Bounds on the magnetization curve of the spin-1/2 Heisenberg antiferromagnet on the J₁–J₂ pyrochlore lattice, J = (1, 1/4)

Spins 1/2 sit on the infinite J₁–J₂ pyrochlore lattice. Its 3D cell has four sites (A1 to A4), and A2(0,0,1) is A2 shifted by (0,0,1) cells. Each cell's 36 bonds form two symmetry classes:
class 1, J₁ = 1: A1–A2, A1–A2(0,0,1), A1–A3, A1–A3(1,0,0), A1–A4, A1–A4(0,1,0), A2–A3(1,0,0), A2–A3(0,0,−1), A2–A4(0,1,0), A2–A4(0,0,−1), A3–A4, A3–A4(−1,1,0) (first neighbours, making a connected net)
class 2, J₂ = 1/4: A1–A2(−1,0,0), A1–A2(0,−1,0), A1–A2(1,0,1), A1–A2(0,1,1), A1–A3(0,1,0), A1–A3(0,0,−1), A1–A3(1,−1,0), A1–A3(1,0,1), A1–A4(1,0,0), A1–A4(0,0,−1), A1–A4(−1,1,0), A1–A4(0,1,1), A2–A3, A2–A3(0,1,0), A2–A3(1,0,−1), A2–A3(1,−1,−1), A2–A4, A2–A4(1,0,0), A2–A4(0,1,−1), A2–A4(−1,1,−1), A3–A4(−1,0,0), A3–A4(0,1,0), A3–A4(−1,0,−1), A3–A4(0,1,1) (second neighbours, making a connected net)
H = Σ J Sᵢ·Sⱼ − h Σ Sᶻᵢ counts each bond once, with ħ = 1. Bound the ground-state energy per site e at every h ≥ 0, and the field h* at which all spins become polarized.

Decimal bounds and ranges are rounded outwards (lower ends down, upper ends up). Gaps come from the rounded bounds.

Let c₁, c₂ be the mean of ⟨S·S⟩ over each class, and m that of ⟨Sᶻ⟩. Then e = 3c₁ + (3/2)c₂ − hm. A piece with total spin T has Tᶻ ≤ T, so any rising line under its levels, plotted against T, is an operator inequality in Tᶻ. Averaged over the piece's symmetry copies, it holds for these means in any state. S₁, S₂, … are a piece's spins as listed, and a sum of spins shares its letter with its quantum number.

The bond A1–A2 has levels −3/4, 1/4 at T = 0, 1, so c₁ ≥ max[−3/4, 2m − 3/4].
The bond A1–A2(−1,0,0) likewise gives c₂ ≥ max[−3/4, 2m − 3/4].
(a) On the complete multipartite graph of 1 + 2 + 2 + 2 sites {A1, A2, A2(0,0,1), A3, A3(1,0,0), A4, A4(0,1,0)}, K = S₂+S₃, L = S₄+S₅, M = S₆+S₇ and T = S₁+K+L+M give S₁·K + S₁·L + S₁·M + K·L + K·M + L·M = (1/2)T(T+1) − (1/2)M(M+1) − (1/2)L(L+1) − (1/2)K(K+1) − 3/8. Its lowest level for each T is −3, −3/2, 1, 9/2 at T = 1/2, 3/2, 5/2, 7/2, and Tᶻ averages to 7m. So
  12c₁ + 6c₂ ≥ max[−3, (21/2)m − 15/4, (35/2)m − 21/4, (49/2)m − 31/4].

Minimizing e under these, with c₁ ≤ 1/4, c₂ ≤ 1/4 and |m| ≤ 1/2, gives a broken line:
h | optimal c₁, c₂ | optimal m | e ≥
0 to 21/8 | 3/56, −17/28 | 1/14 | −3/4 − (1/14)h
21/8 to 35/8 | 1/28, −9/28 | 3/14 | −3/8 − (3/14)h
35/8 to 49/8 | 17/168, −1/28 | 5/14 | 1/4 − (5/14)h
above 49/8 | 1/4, 1/4 | 1/2 | 9/8 − (1/2)h
As e is concave in h, and its slope is at least −1/2, only the corners need proof, each by a positive combination of the inequalities:
  h = 0: e = (3/2)(2c₁ + c₂) ≥ −3/4
  h = 21/8: e = (3/8)(8c₁ + 4c₂ − 7m) ≥ −15/16
  h = 35/8: e = (1/8)(24c₁ + 12c₂ − 35m) ≥ −21/16
  h = 49/8: e = (1/8)(24c₁ + 12c₂ − 49m) ≥ −31/16

Trial states give upper bounds. In the cone state the spins have azimuth 0° at A1, 0° at A2, 180° at A3, 180° at A4 in every cell, and one polar angle θ. So e ≤ −(3/8) sin²θ + (9/8) cos²θ − (1/2)h cos θ, which is least at cos θ = (1/6)h, up to 1.
State 1 has A1 and A2 down and the rest up: c₁ = −1/12, c₂ = −1/12 and m = 0, so e ≤ −3/8.
State 2 has A1 down and the rest up: c₁ = 0, c₂ = 0 and m = 1/4, so e ≤ −(1/4)h.
State 3 has all spins up: c₁ = 1/4, c₂ = 1/4 and m = 1/2, so e ≤ 9/8 − (1/2)h.

The pieces are added one at a time below. Gaps are relative to 0.375, the size of the trial energy at h = 0. The last column is what the inequalities allow once e is at most the trial energy, before that is rounded.
h | e ≥ from bonds | with (a) | e ≤ | gap | m over its saturated value
0 | −3.375 | −0.750 | −0.375 (state 1) | 100% | ≤ 0.43
1 | −3.375 | −0.822 | −0.416 (cone) | 108% | ≤ 0.54
2 | −3.375 | −0.893 | −0.541 (cone) | 94% | ≤ 0.65
3 | −3.375 | −1.018 | −0.750 (state 2) | 71% | ≤ 0.76
4 | −3.375 | −1.233 | −1.041 (cone) | 51% | 0.15 to 0.85
5 | −3.375 | −1.536 | −1.416 (cone) | 32% | 0.40 to 0.93
6 | −3.375 | −1.893 | −1.875 (state 3) | 4.8% | 0.69 to 1.00

Above h = 49/8 the lower bound equals the polarized state's energy, so h* ≤ 49/8. The cone is lower than that state up to h = 6. So 6.000 ≤ h* ≤ 6.125.